Spin conditions in density-matrix bounds: ClCB, (8e, 7o)

The model geometry, chosen for the triplet, is linear, with these bond lengths in Å: B–C 1.36; C–Cl 1.63. H is the Coulomb Hamiltonian of 8 electrons in the 7 natural orbitals of a CASSCF/cc-pVDZ solution, averaged equally over ³B₂ and ¹B₁, with 10 inner orbitals (8 a₁, 1 b₁, 1 b₂) kept full. This finite model is defined by its integrals in double precision, and its lower bounds say nothing about the continuum.

Orbitals (C2v labels; main atomic weights):
1 (b₁), 2 (b₂): Cl 3pπ
3 (b₁): π(B–C); C 2p 59%, B 2p 33%
4 (b₂): π(B–C); C 2p 51%, B 2p 42%
5 (a₁): σ on B; B 2s 50%, B 2p 49%
6 (b₂): π*(B–C); B 2p 58%, C 2p 40%
7 (b₁): π*(B–C); B 2p 66%, C 2p 31%

The determinant Φ with occupations |2221100⟩ and unpaired spins up lies at −521.8706 hartree. E is H's lowest triplet eigenvalue, in millihartree (mEh) from there, and −E will be called the correlation energy. How much does each way of imposing the spin tighten the lower bound, and can the bounds order the triplet and the singlet of this H?

Energy bounds are rounded outwards (lower ones down, upper ones up). The gaps and percentages that follow come from the printed numbers.

⟨H⟩ is linear in the one- and two-electron density matrices (the moments), so its minimum under conditions that every state obeys is a lower bound, here certified in interval arithmetic. The minimizing moments are called the optimum. With annihilators a, occupations n = a†a and their total N, ⟨B†B⟩ ≥ 0 for any linear combination B of monomials aa (D), a†a† (Q) or a†a (G). For aaa (T1) or a†aa (T2), the three-electron terms cancel in ⟨B†B + BB†⟩ ≥ 0. T2′ is ⟨B†B + CC†⟩ ≥ 0, where C is of type a†aa and B adds single annihilators to it.

Full CI (147 ³B₂ functions) gives a state Ψ with the leading weights |2221100⟩ 0.939, |2201102⟩ 0.019, |2210111⟩ 0.019, |2211101⟩ 0.019, |1211102⟩ 0.00080, |2111111⟩ 0.00059 and occupations 1.998, 1.996, 1.922, 0.982, 1.000, 0.023, 0.079. Another triplet lies only about 0.075 mEh higher, so an optimum may resemble a mixture of states more than Ψ. Ψ proves E ≤ −42.328 and is numerically exact, so a lower bound's gap to that is its own slack. The lowest singlet (¹B₁, led by |2212100⟩ 0.924, |2210120⟩ 0.025) is at most −18.291, the lowest quintet (⁵B₁, led by |2211110⟩ 0.994, |1211111⟩ 0.00090) is at most 133.0 and the lowest septet (⁷B₂, led by |2111111⟩ 0.976, |1121111⟩ 0.022) is at most 618.4.

With only ⟨X(N − 8)⟩ = 0, for X = 1 or a†a, every spin is admitted. ⟨X(S_z − 1)⟩ = 0 admits every S ≥ 1. ⟨S²⟩ = 2 on spin-averaged moments admits mixtures, such as 2/3 singlet and 1/3 quintet (2/3×0 + 1/3×6 = 2). Those trial states give 2/3×(−18.291) + 1/3×133.0 ≈ 32.1, which is above E, so this mixture does no harm. One can also fix ⟨S²⟩ together with any S_z of the triplet. In the top component, S_z = 1, which is Ψ's and has 5 ↑ and 3 ↓ electrons, ⟨S₋S₊⟩ = 2 − 1×2 = 0, so ⟨XS₊⟩ = 0 as well.

Lower bounds on E, with gaps over the correlation energy (– was not run):
imposed | moments | DQG | DQG+T1 | DQG+T1+T2′ | seconds | ⟨S²⟩ at DQG
no spin | 239 | −62.32 (47%) | −56.58 (34%) | −45.67 (7.9%) | 0.06/0.1/0.6 | 2.03
S², averaged | 239 | −62.25 (47%) | −54.83 (30%) | −45.39 (7.2%) | 0.05/0.1/0.6 | 2.00
S_z = 1 alone | 585 | −46.25 (9.3%) | −44.040 (4.0%) | – | 0.3/0.5 | 2.02
S², S_z = 0 | 585 | −61.41 (45%) | −53.25 (26%) | – | 0.3/0.4 | 2.00
S², S_z = 1, S₊ | 585 | −46.12 (9.0%) | −43.937 (3.8%) | −42.673 (0.82%) | 0.3/0.5/2.7 | 2.00

The top component closes 81% of the averaged DQG gap.

With S_z = 1 alone, the DQG optimum breaks ⟨XS₊⟩ = 0 for X = a†₃↓a₃↑.
term of XS₊ | Ψ | that optimum
a†₁↑a†₃↓a₃↑a₁↓ | 0.000 | 0.000
a†₂↑a†₃↓a₃↑a₂↓ | 0.000 | −0.001
n₃↓ − n₃↑n₃↓ | 0.018 | 0.014
a†₃↓a†₄↑a₄↓a₃↑ | 0.001 | 0.005
a†₃↓a†₅↑a₅↓a₃↑ | −0.010 | −0.007
a†₃↓a†₆↑a₆↓a₃↑ | 0.002 | 0.004
a†₃↓a†₇↑a₇↓a₃↑ | −0.011 | −0.004
sum | 0.000 | 0.011

Even in the top component, the DQG optimum violates T1, for example on orbitals 1 [Cl 3pπ], 3 [π(B–C)] and 7 [π*(B–C)]. For B = a₇↓a₃↓a₁↓ (braces are anticommutators), {B†, B} = n₁↓n₃↓n₇↓ + (1−n₁↓)(1−n₃↓)(1−n₇↓) = 1 − n₁↓ − n₃↓ − n₇↓ + n₁↓n₃↓ + n₁↓n₇↓ + n₃↓n₇↓ has the rounded mean 0.0000 in Ψ, but −0.0012 in that optimum. Alone, this inequality gives E ≥ −46.07, closing 1.3% of the gap.

There too, the DQG optimum violates T2, for example on orbitals 3, 4 [π(B–C)] and 6, 7 [π*(B–C)]. Take B₁ = a†₃↑a₇↑a₄↓, B₂ = a†₄↑a₆↑a₄↓ and B₃ = a†₇↓a₄↓a₃↓.
rounded mean of | Ψ | DQG
{B₁†, B₁} = (1−n₃↑)n₄↓n₇↑ + n₃↑(1−n₄↓)(1−n₇↑) = n₃↑ − n₃↑n₄↓ − n₃↑n₇↑ + n₄↓n₇↑ | 0.9508 | 0.4992
{B₂†, B₂} = (1−n₄↑)n₄↓n₆↑ + n₄↑(1−n₄↓)(1−n₆↑) | 0.9774 | 0.4918
{B₃†, B₃} = n₃↓n₄↓(1−n₇↓) + (1−n₃↓)(1−n₄↓)n₇↓ | 0.0313 | 0.0140
{B₁†, B₂} = −[n₄↓ + (1−n₄↓)]a†₄↑a†₇↑a₆↑a₃↑ = −a†₄↑a†₇↑a₆↑a₃↑ | −0.0141 | −0.0187
{B₁†, B₃} = −[n₄↓ + (1−n₄↓)]a†₇↑a†₇↓a₃↓a₃↑ = −a†₇↑a†₇↓a₃↓a₃↑ | 0.1329 | 0.0764
{B₂†, B₃} = [n₄↓ + (1−n₄↓)]a†₆↑a†₇↓a₄↑a₃↓ = a†₆↑a†₇↓a₄↑a₃↓ | −0.0966 | −0.0553
For B = B₁ − B₂ − 7B₃, the last column gives ⟨B†B + BB†⟩ = 0.4992 + 0.4918 + 49×0.0140 + 2×0.0187 − 14×0.0764 − 14×0.0553 = −0.1294, against 0.2771 in Ψ. Alone, this 3×3 block gives E ≥ −46.04, closing 2.1% of the gap.

With averaged moments, the DQG optimum violates T1, for example on orbitals 4 [π(B–C)] and 6 [π*(B–C)]. For B = a₆↑a₄↓a₄↑, {B†, B} = n₄↑n₄↓n₆↑ + (1−n₄↑)(1−n₄↓)(1−n₆↑) = 1 − n₄↑ − n₄↓ − n₆↑ + n₄↑n₄↓ + n₄↑n₆↑ + n₄↓n₆↑ has the mean 0.010 in the averaged Ψ, but −0.016 in that optimum.

The singlet is bounded with averaged moments and ⟨S²⟩ = 0. With the top component's bounds and the two trial energies, that encloses its height above the triplet.
conditions | singlet ≥ | at least | at most
DQG | −31.69 | −31.69 − (−42.328) = 10.638 | −18.291 − (−46.12) = 27.829
DQG+T1 | −28.29 | −28.29 − (−42.328) = 14.038 | −18.291 − (−43.937) = 25.646
DQG+T1+T2′ | −18.980 | −18.980 − (−42.328) = 23.348 | −18.291 − (−42.673) = 24.382
DQG proves that the triplet is the lower of the two in these orbitals, and the last rung pins the splitting to a width of 1.034, or 4.3% of the trial energies' difference.